Bazley against Temple for (K⁻, K⁻, ¹¹B)

With rounded mass ratios and Coulomb forces alone, (K⁻, K⁻, ¹¹B) has masses 1, 1 and 21 and charges −1, −1 and 5. In the 3D continuum (ħ = 1),
H = p₁²/2 + p₂²/2 + p₃²/42 + 1/r₁₂ − 5/r₁₃ − 5/r₂₃.
E is the bottom of the spectrum at zero total momentum, with no exchange symmetry imposed.

Final and intermediate bounds are rounded outwards (lower ones down, upper ones up). Gaps come from the printed bounds.

1. Bazley's projection. Dropping p₃²/42 leaves the masses 1 and 1 around a fixed centre. Without 1/r₁₂ the ground state is exp(−5r₁₃ − 5r₂₃), at −25/2 − 25/2 = −25, and the next level is 75/8 higher. That alone gives E ≥ −25. The bare ground state has ⟨r₁₂⟩ = 35/(16·5) = 7/16, so by Cauchy–Schwarz 1/r₁₂ is at least 1/(7/16) times its projector. That lifts this one state and leaves the next level where it is.
E ≥ −25 + min(1/(7/16), 75/8) = −159/7 ≥ −22.715. It also shows that H's second level is at least −15.625.

2. Unscreened exponents. For ψ = exp(−4.77r₁₃ − 4.77r₂₃),
Hψ/ψ = −834273/35000 − 1/(350r₁₃) − 1/(350r₂₃) + 1/r₁₂ − (75843/70000)·cos θ, with θ the angle at 3.
1/r₁₃ has mean and standard deviation 4.77, and 1/r₂₃ has 4.77; cos θ has mean 0 and variance 1/3. These are independent.
⟨1/r₁₂⟩ = 5·4.77/8 = 2.98125
⟨1/r₁₂²⟩ = 2·4.77²/3 = 15.1686, so Var(1/r₁₂) ≈ 6.2807
⟨1/(r₁₂r₁₃)⟩ = ⟨1/(r₁₂r₂₃)⟩ = 3·4.77²/4 ≈ 17.0647, so each covariance is about 2.8441
⟨cos θ/r₁₂⟩ = 4.77/8 = 0.59625
H's mean is −834273/35000 − (1/350)·4.77 − (1/350)·4.77 + 2.98125, between −20.883 and −20.882, so E ≤ −20.882. Its variance, about ((1/350)·4.77)² + ((1/350)·4.77)² + (75843/70000)²/3 + 6.2807 − (1/175)·2.8441 − (1/175)·2.8441 − (75843/35000)·0.59625, is at most 5.348.
Temple's inequality, mean − variance/(second level − mean), gives E ≥ −20.883 − 5.348/(20.882 − 15.625) ≥ −21.901.

3. Screened exponents. For ψ = exp(−4.5r₁₃ − 4.5r₂₃),
Hψ/ψ = −297/14 − 2/(7r₁₃) − 2/(7r₂₃) + 1/r₁₂ − (27/28)·cos θ.
1/r₁₃ has mean and standard deviation 4.5, and 1/r₂₃ has 4.5.
⟨1/r₁₂⟩ = 5·4.5/8 = 2.8125
⟨1/r₁₂²⟩ = 2·4.5²/3 = 13.5, so Var(1/r₁₂) ≈ 5.5898
⟨1/(r₁₂r₁₃)⟩ = ⟨1/(r₁₂r₂₃)⟩ = 3·4.5²/4 = 15.1875, so each covariance is about 2.5313
⟨cos θ/r₁₂⟩ = 4.5/8 = 0.5625
H's mean is −297/14 − (2/7)·4.5 − (2/7)·4.5 + 2.8125, between −20.974 and −20.973, so E ≤ −20.973. Its variance, about ((2/7)·4.5)² + ((2/7)·4.5)² + (27/28)²/3 + 5.5898 − (4/7)·2.5313 − (4/7)·2.5313 − (27/14)·0.5625, is at most 5.229.
Temple's inequality gives E ≥ −20.974 − 5.229/(20.973 − 15.625) ≥ −21.952.

4. Retuned exponents, aimed at Temple's bound. For ψ = exp(−4.65r₁₃ − 4.65r₂₃),
Hψ/ψ = −31713/1400 − 9/(70r₁₃) − 9/(70r₂₃) + 1/r₁₂ − (2883/2800)·cos θ.
1/r₁₃ has mean and standard deviation 4.65, and 1/r₂₃ has 4.65.
⟨1/r₁₂⟩ = 5·4.65/8 = 2.90625
⟨1/r₁₂²⟩ = 2·4.65²/3 = 14.415, so Var(1/r₁₂) ≈ 5.9687
⟨1/(r₁₂r₁₃)⟩ = ⟨1/(r₁₂r₂₃)⟩ = 3·4.65²/4 ≈ 16.2169, so each covariance is about 2.7028
⟨cos θ/r₁₂⟩ = 4.65/8 = 0.58125
H's mean is −31713/1400 − (9/70)·4.65 − (9/70)·4.65 + 2.90625, between −20.942 and −20.941, so E ≤ −20.941. Its variance, about ((9/70)·4.65)² + ((9/70)·4.65)² + (2883/2800)²/3 + 5.9687 − (9/35)·2.7028 − (9/35)·2.7028 − (2883/1400)·0.58125, is at most 4.450.
Temple's inequality gives E ≥ −20.942 − 4.450/(20.941 − 15.625) ≥ −21.780.

Result: −21.780 ≤ E ≤ −20.973. Relative to the trial state's total binding, 20.973, the gaps are 19.2% (no repulsion), 8.3% (Bazley), 4.4% (Temple, unscreened exponents), 4.7% (Temple, screened exponents) and 3.8% (Temple, retuned exponents). A large basis gives −21.014 (uncertified), 0.766 above the lower bound and 0.041 below the upper. By Eckart's inequality, the ground state's weight in exp(−4.5r₁₃ − 4.5r₂₃) is at least (20.973 − 15.625)/(21.780 − 15.625) ≥ 0.86.

Second case. With rounded mass ratios and Coulomb forces alone, (p̄, p̄, ¹¹B) has masses 1, 1 and 11 and charges −1, −1 and 5. In the 3D continuum (ħ = 1),
H = p₁²/2 + p₂²/2 + p₃²/22 + 1/r₁₂ − 5/r₁₃ − 5/r₂₃.

1. Bazley's projection. Dropping p₃²/22 leaves the masses 1 and 1 around a fixed centre. Without 1/r₁₂ the ground state is exp(−5r₁₃ − 5r₂₃), at −25/2 − 25/2 = −25, and the next level is 75/8 higher. That alone gives E ≥ −25. The bare ground state has ⟨r₁₂⟩ = 35/(16·5) = 7/16, so by Cauchy–Schwarz 1/r₁₂ is at least 1/(7/16) times its projector.
E ≥ −25 + min(1/(7/16), 75/8) = −159/7 ≥ −22.715. It also shows that H's second level is at least −15.625.

2. Unscreened exponents. For ψ = exp(−4.58r₁₃ − 4.58r₂₃),
Hψ/ψ = −157323/6875 − 1/(275r₁₃) − 1/(275r₂₃) + 1/r₁₂ − (52441/27500)·cos θ, with θ the angle at 3.
1/r₁₃ has mean and standard deviation 4.58, and 1/r₂₃ has 4.58; cos θ has mean 0 and variance 1/3. These are independent.
⟨1/r₁₂⟩ = 5·4.58/8 = 2.8625
⟨1/r₁₂²⟩ = 2·4.58²/3 ≈ 13.9843, so Var(1/r₁₂) ≈ 5.7904
⟨1/(r₁₂r₁₃)⟩ = ⟨1/(r₁₂r₂₃)⟩ = 3·4.58²/4 = 15.7323, so each covariance is about 2.6221
⟨cos θ/r₁₂⟩ = 4.58/8 = 0.5725
H's mean is −157323/6875 − (1/275)·4.58 − (1/275)·4.58 + 2.8625, between −20.055 and −20.054, so E ≤ −20.054. Its variance, about ((1/275)·4.58)² + ((1/275)·4.58)² + (52441/27500)²/3 + 5.7904 − (2/275)·2.6221 − (2/275)·2.6221 − (52441/13750)·0.5725, is at most 4.782.
Temple's inequality, mean − variance/(second level − mean), gives E ≥ −20.055 − 4.782/(20.054 − 15.625) ≥ −21.135.

3. Screened exponents. For ψ = exp(−4.3r₁₃ − 4.3r₂₃),
Hψ/ψ = −5547/275 − 17/(55r₁₃) − 17/(55r₂₃) + 1/r₁₂ − (1849/1100)·cos θ.
1/r₁₃ has mean and standard deviation 4.3, and 1/r₂₃ has 4.3.
⟨1/r₁₂⟩ = 5·4.3/8 = 2.6875
⟨1/r₁₂²⟩ = 2·4.3²/3 ≈ 12.3267, so Var(1/r₁₂) ≈ 5.1040
⟨1/(r₁₂r₁₃)⟩ = ⟨1/(r₁₂r₂₃)⟩ = 3·4.3²/4 = 13.8675, so each covariance is about 2.3113
⟨cos θ/r₁₂⟩ = 4.3/8 = 0.5375
H's mean is −5547/275 − (17/55)·4.3 − (17/55)·4.3 + 2.6875, between −20.142 and −20.141, so E ≤ −20.141. Its variance, about ((17/55)·4.3)² + ((17/55)·4.3)² + (1849/1100)²/3 + 5.1040 − (34/55)·2.3113 − (34/55)·2.3113 − (1849/550)·0.5375, is at most 4.915.
Temple's inequality gives E ≥ −20.142 − 4.915/(20.141 − 15.625) ≥ −21.231.

4. Retuned exponents, aimed at Temple's bound. For ψ = exp(−4.46r₁₃ − 4.46r₂₃),
Hψ/ψ = −149187/6875 − 37/(275r₁₃) − 37/(275r₂₃) + 1/r₁₂ − (49729/27500)·cos θ.
1/r₁₃ has mean and standard deviation 4.46, and 1/r₂₃ has 4.46.
⟨1/r₁₂⟩ = 5·4.46/8 = 2.7875
⟨1/r₁₂²⟩ = 2·4.46²/3 ≈ 13.2611, so Var(1/r₁₂) ≈ 5.4909
⟨1/(r₁₂r₁₃)⟩ = ⟨1/(r₁₂r₂₃)⟩ = 3·4.46²/4 = 14.9187, so each covariance is about 2.4865
⟨cos θ/r₁₂⟩ = 4.46/8 = 0.5575
H's mean is −149187/6875 − (37/275)·4.46 − (37/275)·4.46 + 2.7875, between −20.113 and −20.112, so E ≤ −20.112. Its variance, about ((37/275)·4.46)² + ((37/275)·4.46)² + (49729/27500)²/3 + 5.4909 − (74/275)·2.4865 − (74/275)·2.4865 − (49729/13750)·0.5575, is at most 3.947.
Temple's inequality gives E ≥ −20.113 − 3.947/(20.112 − 15.625) ≥ −20.993.

Result: −20.993 ≤ E ≤ −20.141. Relative to the trial state's total binding, 20.141, the gaps are 24.1% (no repulsion), 12.8% (Bazley), 4.9% (Temple, unscreened exponents), 5.4% (Temple, screened exponents) and 4.2% (Temple, retuned exponents). A large basis gives −20.179 (uncertified). By Eckart's inequality, the ground state's weight in exp(−4.3r₁₃ − 4.3r₂₃) is at least (20.141 − 15.625)/(20.993 − 15.625) ≥ 0.84.